4-state Potts model on the stuffed honeycomb lattice, with J₁, J₁′ and J₂

The infinite stuffed honeycomb lattice consists of the integer points (x, y), of type A where x − y is divisible by 3 and B elsewhere, with metric R² = x² + xy + y². Each site has one of 4 colours s, and H = Σ J δ(sᵢ, sⱼ), counting each pair once, with couplings labelled by symmetry class.

class | R² | example | pairs per site
1 | 1 | (0,0) to (1,0), A–B | 2
1′ | 1 | (1,0) to (0,1), B–B | 1
2 | 3 | (2,0) to (0,1), B–B | 2

Bound the ground-state energy per site, E₀, for (J₁, J₁′, J₂) = (−5, 3, 3), (−5, 2, 5), (2, −1, 1) and (3, −3, 1).

With spatial averages P = ⟨δ(sᵢ, sⱼ)⟩, the energy per site is E = 2J₁P₁ + J₁′P₁′ + 2J₂P₂. An inequality that holds in every state of a small cluster can be averaged over all the cluster's symmetry images. That makes it a linear constraint on these moments in any configuration, periodic or not. Below, a, b, c, … are the values on a cluster's sites, in order, and brackets give the classes of their pairs. Each step adds a constraint that the last optimum violates, and minimizes E again. The steps were picked from a wider search, with the final certificate known.

For (−5, 3, 3), E = −10P₁ + 3P₁′ + 6P₂. Term by term, E ≥ −10 at the moments (P₁, P₁′, P₂) = (1, 0, 0).
On the triangle a (−1,0), b (0,0), c (0,1) [ab, bc in class 1; ac in 2], weights 1, −1, 1 give ⟨Σ N²⟩ = 3 − 4P₁ + 2P₂ ≥ 1, or L₁ = 1 − 2P₁ + P₂ ≥ 0. Here N is the total weight of the sites of one colour, and 4 integers with a given sum have the least Σ N² when as equal as possible. It was −1 at the last optimum; now linear programming gives E ≥ −5 at (1/2, 0, 0).
On the rhombus a (0,0), b (1,0), c (−1,1), d (0,1) [ab, ac, ad in 1; bd, cd in 1′; bc in 2], weights −1, 1, 1, 1 give ⟨Σ N²⟩ = 4 − 6P₁ + 4P₁′ + 2P₂ ≥ 1+1, or L₂ = 1 − 3P₁ + 2P₁′ + P₂ ≥ 0. It was −1/2; now E ≥ −17/4 at (1/2, 1/4, 0).
On the centred triangle a (1,−1), b (−1,0), c (0,0), d (0,1) [ac, bc, cd in 1; ab, ad, bd in 2], weights 1, 1, −1, 1 give ⟨Σ N²⟩ = 4 − 6P₁ + 6P₂ ≥ 1+1, or L₃ = 1 − 3P₁ + 3P₂ ≥ 0. It was −1/2; now E ≥ −11/3 at (2/3, 1/3, 1/3).
The certificate is E + 11/3 = L₁ + (3/2)L₂ + (7/6)L₃, in which no term is negative. From above, a search of periodic cells suggests colour 1 where x − y ≡ 0, 1, 5 mod 6; otherwise colour 2 (6-site cell). Per cell 8 of 12, 2 of 6 and 4 of 12 pairs are alike, which matches the optimum, so E₀ = −11/3.
Relative to the ordering energy (a uniformly random configuration’s energy minus this one’s), −1/4 + 11/3 = 41/12, the gap went 185%, 39%, 17%, 0, and dropping one constraint reopens it to 9.8% (L₁), 29% (L₂) or 17% (L₃). For general couplings the multipliers are −2J₁ − J₁′ − 2J₂ on L₁, J₁′/2 on L₂ and (4J₁ + J₁′ + 8J₂)/6 on L₃. Varying J₁′ alone, the proof holds for 0 ≤ J₁′ ≤ 4. Above 4 the structure is beaten by colour 1 at (0,1), (2,1); colour 2 at (0,0), (1,0), (1,2); colour 3 at (3,0), (3,1), (1,3); otherwise colour 4, with periods (2,2), (−2,4) (12-site 2×2 cell), with moments (1/3, 0, 0).

For (−5, 2, 5), E = −10P₁ + 2P₁′ + 10P₂. With L₁ to L₃, E ≥ −10/3 at (1/3, 0, 0).
The certificate is E + 10/3 = L₂ + (7/3)L₃ + 2P₂. Take colour 1 at (0,1), (2,1); colour 2 at (0,0), (1,0), (1,2); colour 3 at (3,0), (3,1), (1,3); otherwise colour 4, with periods (2,2), (−2,4) (12-site 2×2 cell). Per cell 8 of 24, 0 of 12 and 0 of 24 pairs are alike, which matches the optimum, so E₀ = −10/3.
Relative to the ordering energy, 1/2 + 10/3 = 23/6, dropping one constraint reopens the gap to 30% (L₃). Dropping just L₂ costs nothing. In this structure (1,1), (1,4), (0,0) and (0,3) and their periodic copies can each change at no cost, and no two share a term, so the residual entropy is at least (1/3) ln 3 per site.

For (2, −1, 1), E = 4P₁ − P₁′ + 2P₂. With L₁ to L₃, E ≥ −1 at (0, 1, 0).
On (1,0), (2,0), (0,1) [ab, ac in 1′; bc in 2], weights −1, 1, 1 give ⟨Σ N²⟩ = 3 − 4P₁′ + 2P₂ ≥ 1, or L₄ = 1 − 2P₁′ + P₂ ≥ 0. It was −1; now E ≥ −1/2 at (0, 1/2, 0).
On the centred triangle a (1,−1), b (1,0), c (2,0), d (0,1) [ab, bc, bd in 1′; ac, ad, cd in 2], weights 1, −1, 1, 1 give ⟨Σ N²⟩ = 4 − 6P₁′ + 6P₂ ≥ 1+1, or L₅ = 1 − 3P₁′ + 3P₂ ≥ 0. It was −1/2; now E ≥ −1/3 at (0, 1/3, 0).
The certificate is E + 1/3 = (1/3)L₅ + 4P₁ + P₂. Take colour 1 at (1,0), (0,1); colour 2 at (2,1), (1,2); colour 3 at (2,0), (0,2); otherwise colour 4, with periods (3,0), (0,3) (9-site √3×√3 cell). Per cell 0 of 18, 3 of 9 and 0 of 18 pairs are alike, which matches the optimum, so E₀ = −1/3.
Relative to the ordering energy, 5/4 + 1/3 = 19/12, the gap went 42%, 11%, 0, and dropping one constraint reopens it to 11% (L₅). As P₁′ = 1/3 − (1/3)L₅ + P₂, any configuration within ε of E₀ has 1/3 − ε ≤ P₁′ ≤ 1/3 + ε.

For (3, −3, 1), E = 6P₁ − 3P₁′ + 2P₂. With L₁ to L₅, E ≥ −4/3 at (0, 2/3, 1/3).
The certificate is E + 4/3 = L₄ + (1/3)L₅ + 6P₁. Take colour 1 where x − y ≡ 0 mod 6; colour 2 for 3; colour 3 for 1, 2; otherwise colour 4 (6-site cell). Per cell 0 of 12, 4 of 6 and 4 of 12 pairs are alike, which matches the optimum, so E₀ = −4/3.
Relative to the ordering energy, 5/4 + 4/3 = 31/12, dropping one constraint reopens the gap to 13% (L₄) or 6.5% (L₅). The simpler choice of colour 1 on type A and colour 2 on type B has moments (0, 1, 1), so the certificate's nonzero term is L₅ = 1, and it lies (1/3)·1 = 1/3 above the lower bound.

The searches whose results were kept took under 0.01 s, with candidate clusters and inequalities already listed.